Order of two Bloch levels at T in an orthorhombic lattice with space group Pnma

A particle in the infinite continuum has H = −∇² + V, with

V = −1.5 C₁ + 1.5 C₂ + 1.5 C₃
C₁ = cos x cos z
C₂ = sin x sin y cos z
C₃ = cos x sin y sin 2z

The coordinates are the phases bᵢ·r of the cell's reciprocal basis, so ∇² = ∂x² + 1.5∂y² + 0.5∂z², with energies in units of ħ²b₁²/2m. Reciprocal vectors G = (h, j, l) have integer entries, and |G|² = h² + 1.5j² + 0.5l².

At Bloch vector k = (0, 1/2, 1/2), sector A is odd under (x, y, z) → (−x + π, y + π, z + π) and (−x, −y, −z). Sector B is even under (−x, −y, −z), and odd under (−x + π, y + π, z + π). Bound their lowest levels, E_A and E_B, and Δ = E_B − E_A.

Bounds are rounded outwards (lower ones down, upper ones up), and each term in a sum's upper bound is rounded up. Percentages, and bounds on Δ for this V, come from the printed numbers.

Term by term V ≥ −(1.5×1 + 1.5×1 + 1.5×1) = −4.5, and subdividing the cell proves V ≥ v = −2.92.

Sector A has symmetrized waves of kinetic energy 0.5, 1.5, 1.5, …, of which ten are needed.

function | kinetic energy t | mean square
f₁ = sin(y/2 + z/2) | 0.5 | 1/2
f₂ = sin x cos(y/2 + z/2) | 1.5 | 1/4
f₃ = cos x sin(y/2 − z/2) | 1.5 | 1/4
f₄ = cos x sin(y/2 + 3z/2) | 2.5 | 1/4
f₅ = sin x cos(y/2 − 3z/2) | 2.5 | 1/4
f₆ = sin x cos(3y/2 − z/2) | 4.5 | 1/4
f₇ = cos x sin(y/2 − 5z/2) | 4.5 | 1/4
f₈ = sin x cos(3y/2 + 3z/2) | 5.5 | 1/4
f₉ = cos x sin(3y/2 − 3z/2) | 5.5 | 1/4
f₁₀ = cos x sin(3y/2 + 5z/2) | 7.5 | 1/4

C₁f₁ = (1/2) f₃ + (1/2) f₄
C₂f₁ = (1/4) f₂ + (1/4) f₅ − (1/4) f₆ − (1/4) f₈
C₃f₁ = (1/4) f₄ − (1/4) f₇ + (1/4) f₉ − (1/4) f₁₀
Vf₁ = 0.375 f₂ − 0.75 f₃ − 0.375 f₄ + 0.375 f₅ − 0.375 f₆ − 0.375 f₇ − 0.375 f₈ + 0.375 f₉ − 0.375 f₁₀

So f₁ has energy θ = 0.5, and squared couplings (after normalization) w₂ = 0.375²/2 = 0.0703125, w₃ = 0.75²/2 = 0.28125, w₄ = 0.375²/2 = 0.0703125, w₅ = 0.375²/2 = 0.0703125, w₆ = 0.375²/2 = 0.0703125, w₇ = 0.375²/2 = 0.0703125, w₈ = 0.375²/2 = 0.0703125, w₉ = 0.375²/2 = 0.0703125 and w₁₀ = 0.375²/2 = 0.0703125. W = V − v is nonnegative with mean 2.92 in f₁, so Cauchy–Schwarz gives W ≥ |Wf₁⟩⟨Wf₁|/⟨f₁, Wf₁⟩ (Aronszajn). This rank-one term lifts the lowest level of −∇² + v from −2.42 to at least E, for any E between that and the next level, −1.42, at which Σ w/(t + v − E) ≤ 2.92²/(E + 2.42) − 2.92. At E = −1.48 the left side is 0.3515625/0.06 + 0.140625/1.06 + 0.140625/3.06 + 0.140625/4.06 + 0.0703125/6.06 ≤ 5.860 + 0.133 + 0.046 + 0.035 + 0.012 = 6.086 and the right is at least 6.15, so E_A ≥ −1.48. V averages 0 in f₃, so f₁ + u f₃ has energy (0.5 − 0.75 u + 0.75 u²)/(1 + 0.5 u²), and u = 0.61 gives E_A ≤ 0.28.

Sector B starts at t = 0.5, 1.5, 1.5, …, of which ten are needed.

function | t | mean square
g₁ = cos(y/2 + z/2) | 0.5 | 1/2
g₂ = sin x sin(y/2 + z/2) | 1.5 | 1/4
g₃ = cos x cos(y/2 − z/2) | 1.5 | 1/4
g₄ = cos x cos(y/2 + 3z/2) | 2.5 | 1/4
g₅ = sin x sin(y/2 − 3z/2) | 2.5 | 1/4
g₆ = sin x sin(3y/2 − z/2) | 4.5 | 1/4
g₇ = cos x cos(y/2 − 5z/2) | 4.5 | 1/4
g₈ = sin x sin(3y/2 + 3z/2) | 5.5 | 1/4
g₉ = cos x cos(3y/2 − 3z/2) | 5.5 | 1/4
g₁₀ = cos x cos(3y/2 + 5z/2) | 7.5 | 1/4

C₁g₁ = (1/2) g₃ + (1/2) g₄
C₂g₁ = (1/4) g₂ + (1/4) g₅ + (1/4) g₆ + (1/4) g₈
C₃g₁ = −(1/4) g₄ + (1/4) g₇ + (1/4) g₉ − (1/4) g₁₀
Vg₁ = 0.375 g₂ − 0.75 g₃ − 1.125 g₄ + 0.375 g₅ + 0.375 g₆ + 0.375 g₇ + 0.375 g₈ + 0.375 g₉ − 0.375 g₁₀

Here θ = 0.5, and w₂ = 0.375²/2 = 0.0703125, w₃ = 0.75²/2 = 0.28125, w₄ = 1.125²/2 = 0.6328125, w₅ = 0.375²/2 = 0.0703125, w₆ = 0.375²/2 = 0.0703125, w₇ = 0.375²/2 = 0.0703125, w₈ = 0.375²/2 = 0.0703125, w₉ = 0.375²/2 = 0.0703125 and w₁₀ = 0.375²/2 = 0.0703125. Now W has mean 2.92, and E = −1.49 lies between −2.42 and −1.42. The sum is 0.3515625/0.07 + 0.703125/1.07 + 0.140625/3.07 + 0.140625/4.07 + 0.0703125/6.07 ≤ 5.023 + 0.658 + 0.046 + 0.035 + 0.012 = 5.774, against 2.92²/0.93 − 2.92 ≥ 6.248, so E_B ≥ −1.49. V averages 0 in g₄, so g₁ + u g₄ has energy (0.5 − 1.125 u + 1.25 u²)/(1 + 0.5 u²), and u = 0.49 gives E_B ≤ 0.23.

So far −1.77 ≤ Δ ≤ 1.71, which leaves the order open. Now let P project on a sector's n functions of least kinetic energy, listed above or not. Ritz's upper bound ignores the rest. Schur's lower bound keeps the couplings to them, but lowers V to −2.92 among them. Aronszajn's lowers W = V + 2.92 ≥ 0 to WP(PWP)⁻¹PW, and also bounds the second level, which Temple's inequality needs.

sector | n | Ritz (upper) | Schur | Aronszajn | Temple | (upper − best lower)/splitting | time
A | 1 | 0.50 | −1.61 | −1.48 | no bound | 2500% | 3 ms
A | 4 | 0.11 | −0.62 | −0.57 | no bound | 858% | 3 ms
A | 15 | −0.009 | −0.121 | −0.109 | −0.506 | 126% | 4 ms
A | 35 | −0.0681 | −0.0739 | −0.0737 | −0.1226 | 7.1% | 7 ms
A | 77 | −0.07242 | −0.07262 | −0.07262 | −0.07576 | 0.25% | 17 ms
A | 170 | −0.0725912 | −0.0725924 | −0.0725924 | −0.0726248 | 0.0015% | 56 ms
B | 1 | 0.50 | −1.66 | −1.49 | no bound | 2512% | 4 ms
B | 4 | 0.21 | −1.00 | −0.81 | no bound | 1288% | 4 ms
B | 15 | −0.096 | −0.189 | −0.181 | −0.396 | 107% | 5 ms
B | 35 | −0.1475 | −0.1531 | −0.1528 | −0.1854 | 6.7% | 8 ms
B | 77 | −0.15169 | −0.15183 | −0.15182 | −0.15339 | 0.16% | 17 ms
B | 170 | −0.1518038 | −0.1518050 | −0.1518049 | −0.1518277 | 0.0014% | 57 ms

Hence −0.0792137 ≤ Δ ≤ −0.0792114, and B is lower. Among all the levels at this k (uncertified), E_A is shared by bands 3 and 4 and E_B is shared by bands 1 and 2.

First-order perturbation theory gives Δ = 0, missing the splitting. Second order gives 0.5 − 0.3515625/1 − 0.140625/2 − 0.140625/4 − 0.140625/5 − 0.0703125/7 ≈ 0.005 for A, which is provably too high, by about 98% of |Δ|. For B it gives 0.5 − 0.3515625/1 − 0.703125/2 − 0.140625/4 − 0.140625/5 − 0.0703125/7 ≈ −0.276, which is provably too low, by about 157% of |Δ|.

By Hellmann–Feynman, ⟨C⟩ is a level's slope in that term's amplitude. Every term has mean 0 in f₁ and g₁. The means in the converged states are uncertified, and the last column is proved.

term | mean in state A | in state B | Δ without the term
C₁ | 0.48 | 0.45 | [−0.000001, 0.000001]
C₂ | −0.16 | −0.14 | [−0.0959, −0.0958]
C₃ | −0.12 | −0.16 | [−0.000001, 0.000001]